Quantum Max Cut on a trivalent cage of 3 triangles, 3 pentagons and 1 hexagon

On 10 qubits, hᵢⱼ = (1 − SWAPᵢⱼ)/2 projects on a singlet. Bound the top eigenvalue λ of Σ hᵢⱼ over the 15 edges 1–2, 1–6, 1–7, 2–3, 2–4, 3–4, 3–10, 4–5, 5–6, 5–9, 6–7, 7–8, 8–9, 8–10, 9–10.

Bounds are rounded outwards (lower ones down, upper ones up). Percentages come from the printed bounds, and the share of λ that the matching achieves is rounded down.

Any state's score bounds λ from below. A maximum cut, {1,3,4,6,8,9} | {2,5,7,10}, misses 1–6, 3–4, 8–9, and scores 12/2 as a product state. Singlets on the matching 1–6, 2–4, 3–10, 5–9, 7–8 leave 1/4 on the other edges, and score 5 + 10/4 = 7.5.

From above, a star of d edges has Σh ≤ (d+1)/2, so the positive parts of 2⟨h⟩ − 1 form a fractional matching. Its dual, yᵢ + yⱼ ≥ 1 with y = 1/2 on every vertex, gives λ ≤ (15 + 5)/2 = 10.

Squares of Hermitian operators are nonnegative, and expand by h² = h and {hᵢⱼ, hᵢₖ} = (hᵢⱼ + hᵢₖ − hⱼₖ)/2. Images are under the 6 symmetries generated by (1 2)(3 7)(4 6)(8 10) and (1 3 8)(2 10 7)(4 9 6).
  (4 − 3h₁,₂ − 2h₁,₆ − h₁,₇)² = 16 − 10.5h₁,₂ − 8h₁,₆ − 4.5h₁,₇ − 3h₂,₆ − 1.5h₂,₇ − h₆,₇, weight 2, 6 images
  (2 − (h₄,₅ + h₅,₆ + h₅,₉))² = 4 − 2(h₄,₅ + h₅,₆ + h₅,₉) − 0.5(h₄,₆ + h₄,₉ + h₆,₉), weight 21
  (3 − 2(h₁,₆ + h₁,₇ + h₆,₇))² = 9 − 6(h₁,₆ + h₁,₇ + h₆,₇), weight 4, 3 images
The weighted sum is ≥ 0, with constant 6×2×16 + 21×4 + 3×4×9 = 384. Dropping non-edges, each coefficient of −h should reach 42:
  1–2, 3–10, 7–8: 2×2×10.5 = 42
  1–6, 2–4, 3–4, 6–7, 8–9, 9–10: 2×8 + 2×1 + 4×6 = 42
  1–7, 2–3, 8–10: 2×2×4.5 + 4×6 = 42
  4–5, 5–6, 5–9: 21×2 = 42
So λ ≤ 384/42 < 9.1429.

Diagonalization certifies 8.0861 ≤ λ ≤ 8.0862. Measured from the lower end, the stars are 24% off and these squares 13%. At level k of a hierarchy, a semidefinite program finds the best sum of squares of degree-k polynomials in Paulis or swaps:
  Pauli level 1 (10 moments): λ ≤ 11.0626, 37% off
  swap level 1 (126 moments): λ ≤ 8.6079, 6.5% off
  Pauli level 2 (126 moments): λ ≤ 8.3078, 2.7% off
  swap level 1 plus products of two edges (430 moments, 0.3 s): λ ≤ 8.1081, 0.27% off

Uncertified ⟨h⟩ at swap level 1 (in brackets, one of several top eigenstates, symmetrized), for one edge of each symmetry class: 0.77 (0.77) on 1–2, 0.50 (0.53) on 1–6, 0.46 (0.32) on 1–7, 0.63 (0.55) on 4–5.

Total spin 5 scores 0. For each lower total spin S, the top eigenvalue, and its bound from swap level 1 with ⟨hS²⟩ = S(S+1)⟨h⟩ imposed:
  S = 4, irrep [9,1], dimension 10 − 1 = 9: 2.5; bound 2.770
  S = 3, irrep [8,2], dimension 45 − 10 = 35: x/2 ≈ 4.873, where x⁴ − 27x³ + 265x² − 1120x + 1717 = 0; bound 5.274
  S = 2, irrep [7,3], dimension 120 − 45 = 75: 6.852; bound 7.073
  S = 1, irrep [6,4], dimension 210 − 120 = 90: 7.962; bound 8.228
  S = 0, irrep [5,5], dimension 252 − 210 = 42: 8.086; bound 8.538
Only S = 0 and 1 have bounds reaching λ.

By the printed squares alone, the matching achieves 7.5/9.1429 ≥ 82.0% of λ.